A particle in a polyiamond of 30 triangles

·· ·· ▲A ▼B ▲C ▼D ▲E
▼F ▲G ▼H ▲I ▼J ▲K ▼L
▲M ▼N ▲O ▼P ▲Q ▼R ▲S
▼T ▲U ▼V ▲W ▼X ▲Y ··
·· ▼Z ▲a ▼b ▲c ▼d ··

These equilateral triangles of side 1 are joined along their common edges. Bound the lowest eigenvalue λ₁ of the continuum −∇² with hard walls. Where is the particle?

Bounds are rounded outwards (lower ones down, upper ones up), and the tabulated levels μ are rounded down. Gaps come from the printed bounds.

The area is 15√3/2, so Faber–Krahn gives λ₁ ≥ 1.398. Along the three lattice directions, chord lengths ℓ are at most (5, 4, 4) in I, O, P and Q; (4, 4, 4) in G, H and N; (5, 4, 3) in J, K, R, V, W, X and b. Each chord costs at least π²/ℓ², |∇ψ|² is 2/3 of the three squared derivatives' sum, and no triangle, listed or not, has a smaller Σ1/ℓ² than the first, so λ₁ ≥ (2π²/3)(1/25 + 1/16 + 1/16) ≥ 1.085.

Crouzeix–Raviart functions are linear on each triangle and match only at edge midpoints. Their lowest level μ obeys μu = 16u − 4s, where s sums u over the other edges of an edge's two triangles. By Collatz–Wielandt, the largest s/u for any positive u on the 37 inner edges bounds μ from below:

edge | u | s | s/u ≤
AB | 19 | 41 + 27 = 68 | 3.579
AH | 41 | 19 + 56 + 74 = 149 | 3.635
BC | 27 | 19 + 25 + 53 = 97 | 3.593
CD | 25 | 27 + 53 + 11 = 91 | 3.640
CJ | 53 | 27 + 25 + 78 + 62 = 192 | 3.623
DE | 11 | 25 + 14 = 39 | 3.546
EL | 14 | 11 + 37 = 48 | 3.429
FG | 31 | 56 + 57 = 113 | 3.646
GH | 56 | 41 + 31 + 57 + 74 = 203 | 3.625
GN | 57 | 31 + 56 + 43 + 77 = 207 | 3.632
HI | 74 | 41 + 56 + 78 + 94 = 269 | 3.636
IJ | 78 | 53 + 74 + 94 + 62 = 283 | 3.629
IP | 94 | 74 + 78 + 96 + 93 = 341 | 3.628
JK | 62 | 53 + 78 + 37 + 57 = 225 | 3.630
KL | 37 | 14 + 62 + 57 = 133 | 3.595
KR | 57 | 62 + 37 + 72 + 36 = 207 | 3.632
MN | 43 | 57 + 21 + 77 = 155 | 3.605
MT | 21 | 43 + 31 = 74 | 3.524
NO | 77 | 57 + 43 + 96 + 84 = 280 | 3.637
OP | 96 | 94 + 77 + 84 + 93 = 348 | 3.625
OV | 84 | 77 + 96 + 60 + 73 = 306 | 3.643
PQ | 93 | 94 + 96 + 72 + 76 = 338 | 3.635
QR | 72 | 57 + 93 + 76 + 36 = 262 | 3.639
QX | 76 | 93 + 72 + 68 + 44 = 277 | 3.645
RS | 36 | 57 + 72 = 129 | 3.584
TU | 31 | 21 + 60 + 30 = 111 | 3.581
UV | 60 | 84 + 31 + 30 + 73 = 218 | 3.634
UZ | 30 | 31 + 60 + 16 = 107 | 3.567
VW | 73 | 84 + 60 + 68 + 53 = 265 | 3.631
WX | 68 | 76 + 73 + 53 + 44 = 246 | 3.618
Wb | 53 | 73 + 68 + 26 + 25 = 192 | 3.623
XY | 44 | 76 + 68 + 16 = 160 | 3.637
Yd | 16 | 44 + 12 = 56 | 3.500
Za | 16 | 30 + 26 = 56 | 3.500
ab | 26 | 53 + 16 + 25 = 94 | 3.616
bc | 25 | 53 + 26 + 12 = 91 | 3.640
cd | 12 | 16 + 25 = 41 | 3.417

So μ ≥ 16 − 4×113/31 = 44/31, from FG. Liu's bound 1/λ₁ ≤ 1/μ + (0.1893h)² allows for what such functions miss on triangles of side h. With h = 1 it gives λ₁ ≥ 1.350. From above, take a continuous piecewise linear ψ with these values on the lattice with h = 1/2, where dots lie on the wall:

             ·   ·   ·   ·   ·
           ·   5   6   5   3   ·
 ·   ·   ·   8  11  11   7   3   ·
   ·   4  10  15  16  12   6   ·
     ·  10  17  19  16   9   ·
   ·   8  16  20  18  11   4   ·
 ·   5  13  18  19  13   ·   ·   ·
   ·   7  13  16  14   7   ·
     ·   7  11  11   8   3   ·
       ·   4   6   5   3   ·
         ·   ·   ·   ·   ·

With Σψ² = 5721 and Σψψ′ = 15301 over neighbouring pairs, λ₁ ≤ 32(17163 − 15301)/(17163 + 15301) ≤ 1.836. On finer meshes, the same two methods give:

h | edges | μ | lower | upper | gap/upper | time
1/2 | 164 | 1.626 | 1.602 | 1.829 | 12% | 10 ms
1/4 | 688 | 1.6775 | 1.671 | 1.750 | 4.5% | 30 ms
1/8 | 2816 | 1.697 | 1.695 | 1.725 | 1.7% | 60 ms
1/16 | 11392 | 1.7045 | 1.704 | 1.716 | 0.70% | 0.7 s (also bounding λ₂ to λ₅)

Given λ₂ ≥ 3.3 from the last mesh, Lehmann–Goerisch with 2313 quartic functions narrows this to 1.709547 ≤ λ₁ ≤ 1.709595.

From the largest down, the probabilities in the best trial state, and in brackets those of the Crouzeix–Raviart eigenvector at h = 1 (both uncertified), are P 12.7% (12.3%), O 11.1% (10.2%), I 9.6% (9.3%), V 8.4% (7.3%), Q 7.8% (9.0%), W 6.6% (5.8%), J 5.9% (5.7%), N 5.0% (5.0%), X 5.0% (5.6%), H 4.5% (4.7%), K 3.3% (3.8%), R 3.0% (4.4%) and the other 18 together 17.1% (16.9%).